Lehmann's bounds on three ¹A₁ levels of BeH₂⁴⁺ (isosceles triangle with apex angle 90°, R = 1.25 bohr)

Two electrons move in the continuum around fixed nuclei: H(1) and H(2) are each a distance R from Be, at an angle of 90°, where R = 1.25. In atomic units Ĥ = h₁ + h₂ + 1/r₁₂, with h = −∇²/2 − 1/r_H(1) − 4/r_Be − 1/r_H(2). Energies omit the nuclear repulsion, 2·4/1.25 + 1/1.768 ≈ 6.966. The point group is C2v, with H(1) at (0, 0.88, −0.59), Be at (0, 0, 0.29) and H(2) at (0, −0.88, −0.59). In the sector ¹A₁ (totally symmetric), the levels are E₀ ≤ E₁ ≤ …, with each multiplet counted once. Enclose the lowest few together.

Energy bounds are rounded outwards (lower ones and ρ down, upper ones up), and certified gaps are rounded up. Heights above E₀ and their percentages come from the printed bounds.

The states of h below −1.41 are counted by the eigenvalues above 1 of its Birman–Schwinger kernel. Expanding that in 1518 Sturmians, with a bound on the rest, shows that eigenvalue number 15 is at most 0.923, so there are only 14: 7×a₁ + 3×b₂ + 3×b₁ + a₂. Gaussian orbitals |i⟩ approximate those, and 4×b₂ + 7×a₁ + 3×b₁ + a₂ more allow for correlation. Bounds on their residuals prove h ≥ Σ eᵢ|i⟩⟨i| − 1.41(1 − P), where P projects on all 29. These are the main ones used below, with their radius about the centre of charge, their mean inverse distance from each kind of centre (which shows where they sit) and their e:

orbital | √⟨r²⟩ | ⟨1/r_H(1)⟩ | ⟨1/r_Be⟩ | e
1a₁ | 0.516 | 0.81 | 3.99 | −9.609
2a₁ | 1.13 | 1.10 | 1.12 | −4.005
3a₁ | 1.5 | 0.56 | 1.09 | −3.069
4a₁ | 2.0 | 0.64 | 0.62 | −2.000
5a₁ | 2.0 | 0.63 | 0.66 | −1.938
6a₁ | 2.4 | 0.51 | 0.56 | −1.812
7a₁ | 3.1 | 0.35 | 0.53 | −1.534

Without repulsion a configuration has its bare energy, the sum of its e. A state with an electron outside P is only known to lie above −9.609 − 1.41 = −11.019, a ceiling on every bound from these orbitals. Bazley's projection restores part of the repulsion: by Cauchy–Schwarz, 1/r₁₂ is at least the operator that is (Q r₁₂ Q)⁻¹ on a set Q of configurations and 0 elsewhere, so that replacement lowers every level.

Alone in Q, a configuration is lifted by 1/⟨r₁₂⟩, which is less than its true ⟨1/r₁₂⟩, while the others stay at their bare energies. The lowest few are:

sector | configuration | bare | ⟨r₁₂⟩ | bare + 1/⟨r₁₂⟩ | ⟨1/r₁₂⟩
¹A₁ | (1a₁)² | −9.609 − 9.609 = −19.218 | 0.5482 | −17.39 | 2.50
¹A₁ | 1a₁ 2a₁ | −9.609 − 4.005 = −13.614 | 1.219 | −12.79 | 1.11
¹A₁ | 1a₁ 3a₁ | −9.609 − 3.069 = −12.678 | 1.313 | −11.92 | 1.06
¹A₁ | 1a₁ 4a₁ | −9.609 − 2.000 = −11.609 | 2.016 | −11.11 | 0.623
¹A₁ | 1a₁ 5a₁ | −9.609 − 1.938 = −11.547 | 1.974 | −11.04 | 0.658
¹A₁ | 1a₁ 6a₁ | −9.609 − 1.812 = −11.421 | 2.287 | −10.98 | 0.554
¹A₁ | 1a₁ 7a₁ | −9.609 − 1.534 = −11.143 | 2.746 | −10.78 | 0.519

That projection supplies a ρ ≤ Eₙ. Take the lowest n Ritz functions ψ of K correlated Gaussians, with upper bounds λ and residuals r = (Ĥ − λ)ψ. If their matrix of (Ĥ − x)(Ĥ − ρ) has k negative eigenvalues, then at least k levels lie between x and ρ, so Eₙ₋ₖ > x. That is Lehmann's bound. Even with half its kinetic energy, h is certified to stay above −18.6. So with T the electrons' kinetic energy and any s > 0, Ĥ + c ≥ (T + s)/2 for c = 37.2 + s/2. Dividing the product by Ĥ + c gives a weighted bound, in which (ρ + c)μ takes the place of ‖r‖² when x is near λ, for a certified μ ≥ 2⟨r|(T + s)⁻¹|r⟩. For comparison, "one by one" estimates the gap from applying that to single functions from the top down, each taking as its ρ the better of the result for the level above and Bazley's bound on it.

¹A₁ has 14·15/2 (a₁⊗a₁) + 7·8/2 (b₂⊗b₂) + 6·7/2 (b₁⊗b₁) + 2·3/2 (a₂⊗a₂) = 157 configurations. With Q made from the lowest orbitals:

orbitals | size of Q | E₀ ≥ | E₁ ≥ | E₂ ≥ | E₃ ≥
1 | 1 | −17.394 | −13.614 | −12.678 | −11.609
2 | 3 | −17.359 | −12.767 | −12.678 | −11.609
3 | 4 | −17.357 | −12.763 | −12.678 | −11.609
4 | 5 | −17.354 | −12.762 | −12.678 | −11.609
6 | 10 | −17.322 | −12.759 | −11.882 | −11.609
9 | 21 | −17.315 | −12.734 | −11.880 | −11.421
14 | 41 | −17.300 | −12.722 | −11.850 | −11.101
21 | 83 | −17.248 | −12.684 | −11.816 | −11.062
29 | 157 | −17.035 | −12.620 | −11.754 | −11.049

Take n = 3, ρ = −11.049, s = 10 and c = 42.2. In brackets is each Ritz value's gap to its weighted lower bound, with both rounded outwards:

K | λ₀ | λ₁ | λ₂ | seconds
12 | −16.806 (1.165) | −12.450 (4.374) | −11.642 (3.860) | 1
24 | −16.869 (0.111) | −12.558 (0.986) | −11.706 (1.158) | 2.0
48 | −16.876 (0.021) | −12.581 (0.149) | −11.725 (0.274) | 5.2
96 | −16.8776 (0.0020) | −12.584 (0.015) | −11.728 (0.033) | 14
192 | −16.87773 (0.00023) | −12.5850 (0.0020) | −11.7287 (0.0038) | 50
384 | −16.877743 (0.000035) | −12.58505 (0.00028) | −11.72879 (0.00067) | 210

At K = 384, the certified gaps compare with the estimates from the matrix's diagonal alone:

level | ‖r‖²/(ρ − λ) | unweighted gap | μ(ρ + c)/(ρ − λ) | weighted gap | one by one
E₀ | 1.30/5.828743 ≈ 0.22 | 0.23 | 6.37×10⁻⁶·31.151/5.828743 ≈ 3.4×10⁻⁵ | 0.000035 | 4.4×10⁻⁵
E₁ | 1.22/1.53605 ≈ 0.79 | 1.2 | 1.31×10⁻⁵·31.151/1.53605 ≈ 0.00027 | 0.00028 | 0.00047
E₂ | 1.39/0.67979 ≈ 2.0 | 1.7 | 1.44×10⁻⁵·31.151/0.67979 ≈ 0.00066 | 0.00067 | 0.00066

level | leading configurations (uncertified) | best enclosure | height above E₀
E₀ | (1a₁)² 98% | [−16.877778, −16.877743] | —
E₁ | 1a₁ 2a₁ 95% | [−12.58533, −12.58505] | [4.292413, 4.292728] (±0.0037%)
E₂ | 1a₁ 3a₁ 92% | [−11.72946, −11.72879] | [5.148283, 5.148988] (±0.0068%)